An expectation value from energy bounds for a Coulomb-plus-cubic potential in three dimensions

(a) A particle in three dimensions has H = −∇² + V with V = 4r³ + 4/r (ħ²/2m = 1). E₀ is its lowest energy. Enclose ⟨1/r⟩₀, the average in the eigenstate of energy E₀.
(b) E₀ is its lowest energy with angular momentum ℓ = 1. The rest is as in (a).
(c) E₀ is its lowest energy with angular momentum ℓ = 2. The rest is as in (a).

Bounds are rounded outwards (lower ones down, upper ones up). Gaps and percentages come from the rounded numbers as printed.

(a) The ground state has no node, so work among radial states. Here ∇²ψ = ψ″ + 2ψ′/r, with weight r².

If H + λO ≥ e, then E₀ + λ⟨O⟩₀ ≥ e. With an upper bound on E₀, each sign of λ bounds ⟨O⟩₀ from one side. Here O = 1/r. The state ψ = e^(−a²r²/2) has ⟨rⁿ⁺²⟩/⟨rⁿ⟩ = (n + 3)/(2a²) and ⟨r⟩ = 2/(√π·a), and kinetic energy 3a²/2. So ⟨H⟩ = 3a²/2 + 16/(√π·a³) + 8a/√π, which has a minimum near a = 1.34, and a = 4/3 gives E₀ ≤ 8/3 + 27/(4√π) + 32/(3√π) = 8/3 + 209/(12√π) < 12.50. That decimal is used below.

For real W(r), integrating ‖ψ′ + Wψ‖² by parts gives H = A†A + U, with A = d/dr + W and U = V + div W − W², where div W = W′ + 2W/r (it is enough to treat ψ that vanish near r = 0). As A†A ≥ 0, H ≥ inf U, and a number lies under U if the difference can be written with no negative term.

With λ = 5, V becomes 4r³ + 9/r. For W = 4r − 29/10,
  div W = 12 − 29/(5r) and W² = 16r² − 116r/5 + 841/100
  U = 4r³ − 16r² + 116r/5 + 359/100 + 16/(5r)
  r(U − 717/40) = 4r⁴ − 16r³ + 116r²/5 − 2867r/200 + 16/5 = (r − 2/3)²[4(r − 4/3)² + 4/45] + 31r/5400 ≥ 0
so H + 5O ≥ 717/40 = 17.925. Hence ⟨O⟩₀ ≥ (717/40 − 12.5)/5 = 217/200 = 1.085.

With λ = −5, V becomes 4r³ − 1/r. For W = 7r/3 + 1/(8r),
  div W = 7 + 1/(8r²) and W² = 49r²/9 + 7/12 + 1/(64r²)
  U = 4r³ − 49r²/9 + 77/12 − 1/r + 7/(64r²)
  r²(U − 373/96) = 4r⁵ − 49r⁴/9 + 81r²/32 − r + 7/64 = (r − 1/4)²[4r(r − 3/4)² + (23/9)(r − 19/23)² + 17/6624] + (1/72)(r − 1/8)² ≥ 0
so H − 5O ≥ 373/96 > 3.885. Hence ⟨O⟩₀ ≤ (373/96 − 12.5)/(−5) = 827/480 < 1.723.

So 1.085 ≤ ⟨1/r⟩₀ ≤ 1.723, a gap of 85% of the observable's standard deviation (0.749). Numerically (uncertified) ⟨1/r⟩₀ ≈ 1.3310. On the same scale the lower bound misses it by 33%, and the upper by 52%.

(b) Writing ψ = rYf(r), with Y a spherical harmonic, makes f a radial function in 5 dimensions, with ∇²f = f″ + 4f′/r and weight r⁴.

The state f = e^(−a²r²/2) has ⟨rⁿ⁺²⟩/⟨rⁿ⟩ = (n + 5)/(2a²) and ⟨r⟩ = 8/(3√π·a), and kinetic energy 5a²/2. So ⟨H⟩ = 5a²/2 + 32/(√π·a³) + 16a/(3√π), which has a minimum near a = 1.51, and a = 3/2 gives E₀ ≤ 45/8 + 256/(27√π) + 8/√π < 15.49. That decimal is used below.

For real W(r), integrating ‖f′ + Wf‖² by parts gives H = A†A + U, with A = d/dr + W and U = V + div W − W², where div W = W′ + 4W/r (it is enough to treat f that vanish near r = 0).

With λ = 7, V becomes 4r³ + 11/r. For W = 4r − 14/5 + 7/(30r),
  div W = 20 − 56/(5r) + 7/(10r²) and W² = 16r² − 112r/5 + 728/75 − 98/(75r) + 49/(900r²)
  U = 4r³ − 16r² + 112r/5 + 772/75 + 83/(75r) + 581/(900r²)
  r²(U − 1119/50) = 4r⁵ − 16r⁴ + 112r³/5 − 1813r²/150 + 83r/75 + 581/900 = (r − 7/10)²[4r(r − 7/5)² + (4/5)(r − 49/40)² + 23/2400] + (1/32)(r − 193/150)² + 11/12500 ≥ 0
so H + 7O ≥ 1119/50 = 22.38. Hence ⟨O⟩₀ ≥ (1119/50 − 15.49)/7 = 689/700 > 0.984.

With λ = −3, V becomes 4r³ + 1/r. For W = 5r/2 − 1/4,
  div W = 25/2 − 1/r and W² = 25r²/4 − 5r/4 + 1/16
  U = 4r³ − 25r²/4 + 5r/4 + 199/16
  U − 34/3 = 4r³ − 25r²/4 + 5r/4 + 53/48 = 4r(r − 1)² + (7/4)(r − 11/14)² + 1/42 ≥ 0
so H − 3O ≥ 34/3 > 11.333. Hence ⟨O⟩₀ ≤ (34/3 − 15.49)/(−3) = 1247/900 < 1.386.

So 0.984 ≤ ⟨1/r⟩₀ ≤ 1.386, a gap of 99.5% of the observable's standard deviation (0.404). Numerically (uncertified) ⟨1/r⟩₀ ≈ 1.0869. On the same scale the lower bound misses it by 25%, and the upper by 74%.

(c) Writing ψ = r²Yf(r), with Y a spherical harmonic, makes f a radial function in 7 dimensions, with ∇²f = f″ + 6f′/r and weight r⁶.

The state f = e^(−a²r²/2) has ⟨rⁿ⁺²⟩/⟨rⁿ⟩ = (n + 7)/(2a²) and ⟨r⟩ = 16/(5√π·a), and kinetic energy 7a²/2. So ⟨H⟩ = 7a²/2 + 256/(5√π·a³) + 64a/(15√π), which has a minimum near a = 1.59, and a = 8/5 gives E₀ ≤ 224/25 + 25/(2√π) + 512/(75√π) < 19.864. That decimal is used below.

For real W(r), integrating ‖f′ + Wf‖² by parts gives H = A†A + U, with A = d/dr + W and U = V + div W − W², where div W = W′ + 6W/r (it is enough to treat f that vanish near r = 0).

With λ = 7, V becomes 4r³ + 11/r. For W = 57r/16 − 7/4,
  div W = 399/16 − 21/(2r) and W² = 3249r²/256 − 399r/32 + 49/16
  U = 4r³ − 3249r²/256 + 399r/32 + 175/8 + 1/(2r)
  r(U − 103/4) = 4r⁴ − 3249r³/256 + 399r²/32 − 31r/8 + 1/2 = (r − 11/8)²[4(r − 1/4)² + 79r/256 + 5/1024] + 389r/16384 + 1187/65536 ≥ 0
so H + 7O ≥ 103/4 = 25.75. Hence ⟨O⟩₀ ≥ (103/4 − 19.864)/7 = 2943/3500 > 0.840.

With λ = −7, V becomes 4r³ − 3/r. For W = 14r/5 + 3/(40r),
  div W = 98/5 + 3/(8r²) and W² = 196r²/25 + 21/50 + 9/(1600r²)
  U = 4r³ − 196r²/25 + 959/50 − 3/r + 591/(1600r²)
  r²(U − 25/2) = 4r⁵ − 196r⁴/25 + 167r²/25 − 3r + 591/1600 = (r − 1/4)²[4r(r − 6/5)² + (94/25)(r − 19/16)² + 51/1664] + (529/4160)(r − 49/92)² ≥ 0
so H − 7O ≥ 25/2 = 12.5. Hence ⟨O⟩₀ ≤ (25/2 − 19.864)/(−7) = 263/250 = 1.052.

So 0.840 ≤ ⟨1/r⟩₀ ≤ 1.052, a gap of 77% of the observable's standard deviation (0.277). Numerically (uncertified) ⟨1/r⟩₀ ≈ 0.9361. On the same scale the lower bound misses it by 35%, and the upper by 42%.